Casimir bounds for spins 1 on a triangulated polyhedron with 8 vertices

All 8 sites have spin s = 1. H = Σ J Sᵢ·Sⱼ over 18 bonds:
J = 1 on the path 1–2–…–8, 1–3, 1–5, 1–7, 2–7, 2–8, 3–5, 3–8, 4–6, 4–8, 5–7, 6–8
Bound E₀, the lowest of its 6561 energies, by splitting H into solvable pieces.

Bounds are rounded outwards (lower ones down, upper ones up). Gaps, the slack and its shares come from the printed numbers.

If H is a sum of pieces, E₀ is at least the sum of their lowest eigenvalues. S(A) sums the spins on the sites A, so S(A)² = Σ s(s+1) + 2Σ Sᵢ·Sⱼ. Two such spins of sizes a and b, coupled to c (written a ⊗ b → c), have S(A)·S(B) = [c(c+1) − a(a+1) − b(b+1)]/2. Images are under the 8 symmetries generated by (3 7)(4 6), (1 2)(5 8) and (1 4)(2 6)(3 5)(7 8).

Minimizing each bond, E₀ ≥ −18×1×(1 + 1) = −36. That would need S₃·S(1,2,4,5,8) = −5×2 = −10, below its minimum −6.

A star is a site with some of its neighbours. A linear program shares the couplings among stars:
  0.5 S₃·S(1,2,4,5,8) ≥ −0.5×1×(5 + 1) = −3; likewise S₅·S(1,3,4,6,7), S₇·S(1,2,5,6,8) and S₈·S(2,3,4,6,7)
  0.5 S₁·S(2,3,5,7) ≥ −0.5×1×(4 + 1) = −2.5; likewise S₂·S(1,3,7,8), S₄·S(3,5,6,8) and S₆·S(4,5,7,8)
Pairs in several pieces get their full J: 2×0.5 = 1 on 1–2, 1–3, 1–5, 3–5 (and pairs equivalent by symmetry). So E₀ ≥ −4×3 − 4×2.5 = −22. No weights do better: ⟨Sᵢ·Sⱼ⟩ = −1 on 1–2, 1–3, 1–7, 2–3, 2–7, 3–5, 3–8, 4–5, 4–6, 4–8, 5–6, 5–7, 6–8, 7–8; −2 on 1–5, 2–8, 3–4, 6–7 obeys all such inequalities at this energy. But it makes S(1,3,5)² = 6 + 2×(−2×1 − 2) = −2, below its minimum 0.

Adding triangles:
  0.25 S(1,2,3)² ≥ 0; likewise S(1,2,7)², S(4,5,6)² and S(4,6,8)²
  0.25 S(1,3,5)² ≥ 0 [8 images]
Pairs in several pieces get their full J: 2×0.5 = 1 on 1–2, 1–3, 1–5, 3–5 (and pairs equivalent by symmetry). Subtract the squares' s(s+1) terms, 9×2 = 18. So E₀ ≥ −18. Bicliques such as S(3,7)·S(1,2,5,8) gain nothing.

S(A)², S(B)² and S(A)·S(B) commute, so mixed pieces are solvable too, bonded or not:
  0.375 S₃·S(1,2,4,5,8) + 0.0625 S(1,2,4,5,8)² is least at 1 ⊗ 3 → 2: 0.375×(−4) + 0.0625×12 = −0.75 [4 images]
  0.25 S₁·S(2,3,5,7) + 0.0625 S(2,3,5,7)² is least at 1 ⊗ 2 → 1: 0.25×(−3) + 0.0625×6 = −0.375 [4 images]
  −0.125 S₁·S(4,6,8) + 0.0625 S(4,6,8)² is least at 1 ⊗ 1 → 2: −0.125×1 + 0.0625×2 = 0 [4 images]
  −0.25 S₃·S(6,7) + 0.0625 S(6,7)² is least at 1 ⊗ 2 → 3: −0.25×2 + 0.0625×6 = −0.125 [4 images]
Pairs in several pieces get their full J: 2×0.25 + 4×0.125 = 1 on 1–2; 0.375 + 0.25 + 3×0.125 = 1 on 1–3, 1–5; 2×0.125 − 2×0.125 = 0 on 1–4; 3×0.125 − 0.125 − 0.25 = 0 on 1–8; 2×0.375 + 2×0.125 = 1 on 3–5; 4×0.125 − 2×0.25 = 0 on 3–7 (and pairs equivalent by symmetry). Subtract the squares' s(s+1) terms, 3.5×2 = 7. So E₀ ≥ −4×0.75 − 4×0.375 − 4×0.125 − 7 = −12.

Any state's mean energy bounds E₀ from above. A collinear state with 2, 3, 5, 6 down frustrates 1–7, 2–3, 3–5, 4–8, 5–6, 7–8 and gives −12×1 + 6×1 = −6. In a coupled state Sᵢ acts as gᵢS(A) (projection theorem), with g = 1 at first. Joining A to B adds the energy K times the product S(A)·S(B), where K = Σ J gᵢgⱼ over the bonds between them:
  Align S(3,7) to 2: g = 1/2.
  Align S(5,8) to 2: g = 1/2.
  S₁ with S₂, 1 ⊗ 1 → 1: product (2 − 2 − 2)/2 = −1, K = 1, energy −1; g scales by 1/2 and 1/2.
  S₄ with S₆, 1 ⊗ 1 → 1: product (2 − 2 − 2)/2 = −1, K = 1, energy −1; g scales by 1/2 and 1/2.
  S(1,2) with S(3,7), 1 ⊗ 2 → 1: product (2 − 2 − 6)/2 = −3, K = 4×1×(1/2)×(1/2) = 1, energy −3; g scales by (2 − 3)/2 = −1/2 and 3/2.
  S(1,2,3,7) with S(4,6), 1 ⊗ 1 → 2: product (6 − 2 − 2)/2 = 1, K = 2×1×(1/2)×(3/4) = 0.75, energy 0.75; g scales by 1/2 and 1/2.
  S(1,2,3,4,6,7) with S(5,8), 2 ⊗ 2 → 0: product (0 − 6 − 6)/2 = −6, K = 2×1×(−1/8)×(1/2) + 4×1×(3/8)×(1/2) + 4×1×(1/4)×(1/2) = 1.125, energy −6.75.
So E₀ ≤ −2×1 − 3 + 0.75 − 6.75 = −11, with S = 0.

method | certified E₀ | relative gap to −11.508
18 bonds | ≥ −36.000 | 213%
+ 148 stars | ≥ −22.000 | 91%
+ 12 triangles | ≥ −18.000 | 56%
+ 37 bicliques | ≥ −18.000 | 56%
16 pieces as above | ≥ −12.000 | 4.3%
SDP, ⟨O†O⟩ ≥ 0 for O linear in the spins (7 moments, <0.1 s) | ≥ −15.314 | 33%
SDP, O quadratic (78 moments, <0.1 s) | ≥ −11.998 | 4.3%
collinear | ≤ −6.000 | 48%
coupled | ≤ −11.000 | 4.4%
diagonalization (blocks ≤ 280, <0.1 s) | −11.509 to −11.508 | 0

Uncertified ⟨Sᵢ·Sⱼ⟩, averaged over images, in the ground state (coupled state in brackets): −0.876 (−1.000) on 1–2, −0.765 (−0.750) on 1–3, 0.140 (0.375) on 1–5, −1.050 (−1.125) on 3–5. The last split's slack, −11.508 + 12 = 0.492, divides among its pieces by how far their means in that state (from unrounded correlations) exceed their minima:
piece | mean | minimum | share with images
0.25 S₁·S(2,3,5,7) + 0.0625 S(2,3,5,7)² | −0.334 | −0.375 | 33%
−0.125 S₁·S(4,6,8) + 0.0625 S(4,6,8)² | 0.041 | 0 | 33%
0.375 S₃·S(1,2,4,5,8) + 0.0625 S(1,2,4,5,8)² | −0.7297 | −0.75 | 17%
−0.25 S₃·S(6,7) + 0.0625 S(6,7)² | −0.1047 | −0.125 | 17%

Diagonalization finds S = 0 for the ground state. It puts other total spins, led by 1, above −10.893, so at least 0.615 higher.